Weighted cluster bounds for the spinless t–V model on the simple hexagonal lattice at n = 1/6

Spinless fermions move on an infinite three-dimensional lattice. The bond vectors, in the lattice basis, are of two types:
  α: (1,0,0), (0,1,0), (1,1,0)
  β (between layers): (0,0,1)
Each site has eight bonds.

  H = Σ_bonds [−t T_ij + V n_i n_j],

with T_ij = c†_i c_j + h.c. and n_i = c†_i c_i. Here t = 1 and V = 2. There are n = 1/6 fermions per site, and e is the ground-state energy per site. How well do clusters of 2 to 14 sites bound e from below?

Bounds are rounded outwards (lower ones down, upper ones up). Unless stated otherwise, gaps and percentages come from the printed numbers.

Single bonds. Sharing each site's terms equally among its bonds writes H − μ Σ n_i, with μ = −8, as a sum of two-site operators h.
  α, 3 per cell: h = −T_12 + 2 n_1 n_2 + (n_1 + n_2). With N = 0 to 2 fermions the lowest levels are 0, 0 and 4.
  β, 1 per cell: the same h as α.
A cell has ⟨Σ n_i⟩ = 1/6, so e ≥ 3 × (0) + 0 − 8 × 1/6 ≥ −1.3334.

Upper bounds come from trial states. Uncorrelated sites, filled at random, have energy 2/9. A Hartree–Fock state with about equal densities on all sites gives e ≤ −0.6483. Separate rods holding 17/24 of the bonds, in matrix-product states of bond dimension 50, give e ≤ −0.5388. A gap is the distance from a lower bound to −0.6483, relative to the energy 2/9 + 0.6483 ≈ 0.8705 gained over the uncorrelated sites.

Anderson's clusters. Averaging a ground state over the lattice's symmetries keeps its energy and gives equivalent terms equal means. So if a cluster operator h has the same total coefficient, for each type of term, as one cell of H − μ Σ n_i, then e − (1/6)μ = ⟨h⟩, which is at least the lowest level λ of h over all sectors of particle number. Each bound has its own best μ, and a cluster's means refer to a mixture of the lowest states of h with the right density. The table gives the lower bound on e when each total is shared equally, and when the shares are optimized. Sites are named by position, so 100 is the site at (1,0,0).
row | sites | shape | bonds | largest sector | equal weights | optimized | gap | seconds
(a) | 000 001 010 | path | 1α 1β | 3 | −1.5812 | −1.3334 | 79% | <0.1
(b) | 000 001 010 011 | 4-ring | 2α 2β | 6 | −1.3334 | −1.3334 | 79% | <0.1
(c) | 000 001 010 110 | triangle, one dangling site | 3α 1β | 6 | −1.4468 | −1.3334 | 79% | <0.1
(d) | 000 001 010 011 110 | triangle, 4-ring | 4α 2β | 10 | −1.4042 | −1.3334 | 79% | <0.1
(e) | 000 001 010 100 110 | two triangles, one dangling site | 5α 1β | 10 | −1.4575 | −1.3334 | 79% | <0.1
(f) | 000 001 010 011 110 111 | two triangles, three 4-rings | 6α 3β | 20 | −1.3334 | −1.3334 | 79% | <0.1
(g) | 001 010 011 021 111 121 | three triangles, one dangling site | 7α 1β | 20 | −1.5207 | −1.3334 | 79% | <0.1
(h) | 000 001 010 011 100 110 111 | three triangles, three 4-rings | 8α 3β | 35 | −1.2477 | −1.2195 | 66% | 0.1
(i) | 001 011 101 110 111 121 211 | four triangles, one dangling site | 9α 1β | 35 | −1.3972 | −1.1981 | 63% | <0.1
(j) | 000 001 010 011 100 101 110 111 | four triangles, five 4-rings | 10α 4β | 70 | −1.1544 | −1.1322 | 56% | <0.1
(k) | 001 011 101 110 111 121 211 221 | six triangles, one dangling site | 12α 1β | 70 | −1.2986 | −1.1036 | 52% | 0.1
(l) | 000 001 010 011 020 110 111 120 121 | five triangles, five 4-rings | 12α 4β | 126 | −1.1174 | −1.0746 | 49% | 0.2
(m) | 001 011 101 110 111 112 121 211 221 | six triangles, two dangling sites | 12α 2β | 126 | −1.1160 | −0.9964 | 40% | 0.1
(n) | 000 001 010 011 020 021 110 111 120 121 | six triangles, seven 4-rings | 14α 5β | 252 | −1.0656 | −1.0235 | 43% | 0.2
(o) | 001 011 021 101 110 111 112 121 211 221 | seven triangles, two dangling sites | 14α 2β | 252 | −1.1814 | −0.9788 | 38% | 0.3
(p) | 000 001 010 011 020 021 110 111 120 121 220 221 | eight triangles, nine 4-rings | 18α 6β | 924 | −1.0243 | −0.9581 | 36% | 0.5
(q) | 001 011 021 101 110 111 112 121 131 211 221 231 | ten triangles, two dangling sites | 19α 2β | 924 | −1.2703 | −0.9660 | 36% | 1
(r) | 000 001 010 011 100 101 110 111 120 121 210 211 220 221 | twelve triangles, twelve 4-rings | 24α 7β | 3432 | −0.9241 | −0.8905 | 28% | 2
(s) | 001 011 021 101 110 111 112 120 121 122 131 211 221 231 | ten triangles, two 4-rings | 21α 4β | 3432 | −1.0617 | −0.8910 | 28% | 3
With equal weights (d), (e), (g), (i), (k), (o), (q) and (s) each lose to some smaller cluster. At equal size, optimized (i) beats (h), (k) beats (j), (m) beats (l) and (o) beats (n) despite having fewer bonds.

Number the sites as listed, from 1. Row (m) has bonds α 12 13 15 25 27 35 38 57 58 59 79 89, β 45 56. In its certificate, at μ = −1.19, h is the sum over rows of the coefficient times the average of the operators.
operators | equal share | mean at equal shares (uncertified) | optimized coefficient, rounded
T_ij on α bonds, total −3:
  T_12, T_13, T_27, T_38, T_79, T_89 | 1/2 | 0.24 | −0.2
  T_15, T_25, T_35, T_57, T_58, T_59 | 1/2 | 0.33 | −2.8
n_i n_j on α bonds, total 6:
  n_1 n_2, n_1 n_3, n_2 n_7, n_3 n_8, n_7 n_9, n_8 n_9 | 1/2 | 0.004 | 1.42
  n_1 n_5, n_2 n_5, n_3 n_5, n_5 n_7, n_5 n_8, n_5 n_9 | 1/2 | 0.02 | 4.58
n_i, total 1.19:
  n_1, n_2, n_3, n_7, n_8, n_9 | 2/3 | 0.16 | −0.65
  n_4, n_6 | 2/9 | 0.09 | −0.15
  n_5 | 1/9 | 0.34 | 1.99
The terms that leave no choice add −(T_45 + T_56)/2 + 2(n_4 n_5 + n_5 n_6)/2.
With 0, 1, 2, … fermions the lowest levels are about 0.00, −0.798, −0.799, −0.794, −0.794, −0.794, −0.47, −0.06, 0.39, 9.19. The proved minimum gives e ≥ −0.7990 − 1.19 × 1/6 ≥ −0.9974. A separate certificate, not shown, has less rounded coefficients, and its own minimum over all particle numbers gives −0.9964. Equal weights let ⟨n_5⟩ exceed ⟨n_4⟩ by 0.25, and the optimum brings both to about 0.17.

Reweighting (m) gains 0.1196, or 26% of its gap at equal weights. By the unrounded bounds of separate runs, reweighting only n_i gives 70% of that gain, only n_i n_j gives 15% and only T_ij gives 9%. Reweighting all but n_i gives 38%, all but n_i n_j gives 95% and all but T_ij gives 75%.

The gap 0.3481 of (m) splits among the terms of H by the difference of their uncertified means:
term | coefficient per site | mean in the bound | in the best trial state | part of the gap
T_ij on α bonds | −3 | 0.2627 | 0.2243 | 0.115
T_ij on β bonds | −1 | 0.2483 | 0.1155 | 0.133
n_i n_j on α bonds | 6 | 0.0055 | 0.0152 | 0.058
n_i n_j on β bonds | 2 | 0.0035 | 0.0244 | 0.042

Result: −0.8905 ≤ e ≤ −0.6483, a gap of 28%. The lower bound comes from row (r), by a separate certificate that is not shown.